A hexagon in the magnetic field B = 2

The vertices are (0, 0), (4, 0), (3, 3), (2, 4), (1, 4) and (0, 2). Bound the lowest eigenvalue λ₁ of the continuum (−i∇ − A)², with curl A = B and hard walls.

Bounds, including that on |A|, are rounded outwards (lower ones down, upper ones up). Percentages come from the printed bounds.

The flux is 2×12/2π = 3.82 quanta. Take A = B(−0.5y + 0.8, 0.5x − 1).

corner | A/B | squared
(0, 0) | (0.8, −1) | 1.64
(4, 0) | (0.8, 1) | 1.64
(3, 3) | (−0.7, 0.5) | 0.74
(2, 4) | (−1.2, 0) | 1.44
(1, 4) | (−1.2, −0.5) | 1.69
(0, 2) | (−0.2, −1) | 1.04

So |A| ≤ 1.3B, and by the triangle inequality no √λₙ moves faster than 1.3 per unit of B. If the bound so carried for level n exceeds Ritz value n − 1, Lehmann–Goerisch restores tight lower bounds below n. Each step thus spends at least one level. At B = 0, where Lehmann–Goerisch starts the chain from Liu's bound on a higher level, 1.6801 ≤ λ₁ ≤ 1.6802. Each row carries one bound to the next field, checks it against the Ritz value below it, and encloses λ₁ there.

at the old B | new B | carried bound | Ritz | λ₁
λ₂₉ ≥ 36.44 | 0.02 | (√36.44 − 0.026)² ≥ 36.12 | λ₂₈ ≤ 34.90 | 1.680 to 1.681
λ₂₇ ≥ 34.39 | 0.12 | (√34.39 − 0.13)² ≥ 32.88 | λ₂₆ ≤ 32.00 | 1.682 to 1.683
λ₂₄ ≥ 30.70 | 0.14 | (√30.70 − 0.026)² ≥ 30.41 | λ₂₃ ≤ 29.65 | 1.683 to 1.684
λ₂₂ ≥ 29.22 | 0.22 | (√29.22 − 0.104)² ≥ 28.10 | λ₂₁ ≤ 27.48 | 1.689 to 1.690
λ₂₁ ≥ 27.21 | 0.3 | (√27.21 − 0.104)² ≥ 26.13 | λ₂₀ ≤ 25.81 | 1.696 to 1.697
λ₂₀ ≥ 25.54 | 0.36 | (√25.54 − 0.078)² ≥ 24.75 | λ₁₉ ≤ 24.38 | 1.704 to 1.705
λ₁₈ ≥ 23.69 | 0.44 | (√23.69 − 0.104)² ≥ 22.68 | λ₁₇ ≤ 22.33 | 1.716 to 1.717
λ₁₇ ≥ 22.12 | 0.5 | (√22.12 − 0.078)² ≥ 21.39 | λ₁₆ ≤ 21.29 | 1.726 to 1.727
λ₁₅ ≥ 20.60 | 0.64 | (√20.60 − 0.182)² ≥ 18.98 | λ₁₄ ≤ 18.85 | 1.756 to 1.757
λ₁₄ ≥ 18.71 | 0.7 | (√18.71 − 0.078)² ≥ 18.04 | λ₁₃ ≤ 17.76 | 1.771 to 1.772
λ₁₃ ≥ 17.68 | 0.84 | (√17.68 − 0.182)² ≥ 16.18 | λ₁₂ ≤ 15.99 | 1.810 to 1.811
λ₁₂ ≥ 15.89 | 0.9 | (√15.89 − 0.078)² ≥ 15.27 | λ₁₁ ≤ 15.01 | 1.829 to 1.830
λ₁₀ ≥ 14.56 | 1.06 | (√14.56 − 0.208)² ≥ 13.01 | λ₉ ≤ 12.96 | 1.886 to 1.887
λ₉ ≥ 12.82 | 1.22 | (√12.82 − 0.208)² ≥ 11.37 | λ₈ ≤ 11.18 | 1.952 to 1.953
λ₈ ≥ 11.14 | 1.34 | (√11.14 − 0.156)² ≥ 10.12 | λ₇ ≤ 10.04 | 2.006 to 2.007
λ₇ ≥ 10.00 | 1.4 | (√10.00 − 0.078)² ≥ 9.512 | λ₆ ≤ 9.442 | 2.035 to 2.036
λ₆ ≥ 9.398 | 1.68 | (√9.398 − 0.364)² ≥ 7.298 | λ₅ ≤ 7.163 | 2.185 to 2.186
λ₅ ≥ 7.148 | 1.72 | (√7.148 − 0.052)² ≥ 6.872 | λ₄ ≤ 6.739 | 2.208 to 2.209
λ₄ ≥ 6.730 | 2 | (√6.730 − 0.364)² ≥ 4.973 | λ₃ ≤ 4.754 | 2.38236 to 2.38243

After 19 steps with 551 quintic functions (4.1 s), 2.38236 ≤ λ₁ ≤ 2.38243, a width of 0.010% of the magnetic shift, which is about 2.38243 − 1.6801 = 0.70233. Also 3.319 ≤ λ₂ ≤ 3.320 and 4.749 ≤ λ₃ ≤ 4.754. The Landau bound λ₁ ≥ B reaches 84% of λ₁, and the diamagnetic bound, which is the field-free 1.6801, reaches 71%. Uncertified, the field-free state has the position covariance C ≈ [0.354, −0.018; −0.018, 0.437], so its shift B² det C/tr C ≈ 0.781 in the best linear gauge is 1.11 times the true one.